He⁺ in a hard sphere with a magnetic field

In atomic units and without spin, H = ½(p + A)² − 2/r, with A = 2(−y, x, 0), in the continuum ball r < 1, with ψ = 0 at its wall. Enclose E, the lowest level with L_z = −2 and odd parity in z. Levels are counted within that sector.

Bounds are rounded outwards (lower ones and floors down, upper ones up). Gaps come from the printed numbers.

Split off U = 2(x² + y²), which is at least 0 in the ball. The rest, including 2L_z, separates, and local energies bound its first levels:
level | orbital | at least
1 | 4f | 17.36
2 | 6h | 36.98
3 | 5f | 46.52

Try f = r³(1 − r)Y(3, −2), where Y(ℓ, m) are normalized spherical harmonics with Condon–Shortley signs.
  (x² + y²)Y(3, −2) = r²[(2/3)Y(3, −2) − (2√11/33)Y(5, −2)], and ⟨r²⟩ = 15/26.
With ⟨½p²⟩ = 55/2 and ⟨1/r⟩ = 11/8, E ≤ 27.5 − 2.75 − 4 + 10/13 ≤ 21.52, and the variance is 391.3. Temple's bound E ≥ ⟨H⟩ − variance/(ρ − ⟨H⟩) needs a floor ρ under level 2 but above ⟨H⟩, and 36.98 is one.

With ρ = 36.98 as the floor for level 2, the single function f gives about 21.519 − 391.3/15.46, so E ≥ −4. Two orthogonal functions, each normalized, do better:
function | row of H | row of H² | coefficient
r³(1 − r)Y(3, −2) | 21.519, 12.198 | 854.407, 1984.994 | 20
r³(1 − r)(r − 3/4)Y(3, −2) | 12.198, 60.583 | 1984.994, 7821.437 | −5
That mixture has ⟨H⟩ ≈ 7682.575/425 ≈ 18.0766, ⟨H²⟩ ≈ 140299.925/425 ≈ 330.1175 and variance 3.354, so 17.89 ≤ E ≤ 18.08.

Lehmann's lower bound is Temple's for the best mixture. Here it and Ritz's upper bound use polynomials in r, x, y and z that vanish at the wall, and Δ ≈ 19.6 is the distance to level 2.
degree | functions | Lehmann from 36.98 | Ritz | gap/Δ | seconds, given the matrices
4 | 1 | −4 | 22 | 1.3 | 0.003
5 | 2 | 17.90 | 18.03 | 0.0066 | 0.003
6 | 4 | 17.950 | 18.017 | 0.0034 | 0.003
7 | 6 | 18.0024 | 18.0043 | 9.7e-5 | 0.003
8 | 9 | 18.00389 | 18.00411 | 1.1e-5 | 0.003
10 | 16 | 18.00408458 | 18.00408479 | 1.1e-8 | 0.003

The best function has ⟨x² + y²⟩ ≈ 0.316 (f has 0.385), and its largest weights are 0.99989 on Y(3, −2) and 1.1e-4 on Y(5, −2) (uncertified).

Scaling the applied field:
factor | steps in s | level 2's floor before | after | lower | upper
0.1 | 0 | 40.58 | 40.58 | 20.9747 | 20.9748
0.3 | 0 | 39.78 | 39.78 | 20.2259 | 20.2260
0.7 | 0 | 38.18 | 38.18 | 18.8808 | 18.8809
1 | 0 | 36.98 | 36.98 | 18.0040 | 18.0041
1.3 | 0 | 35.78 | 35.78 | 17.2383 | 17.2384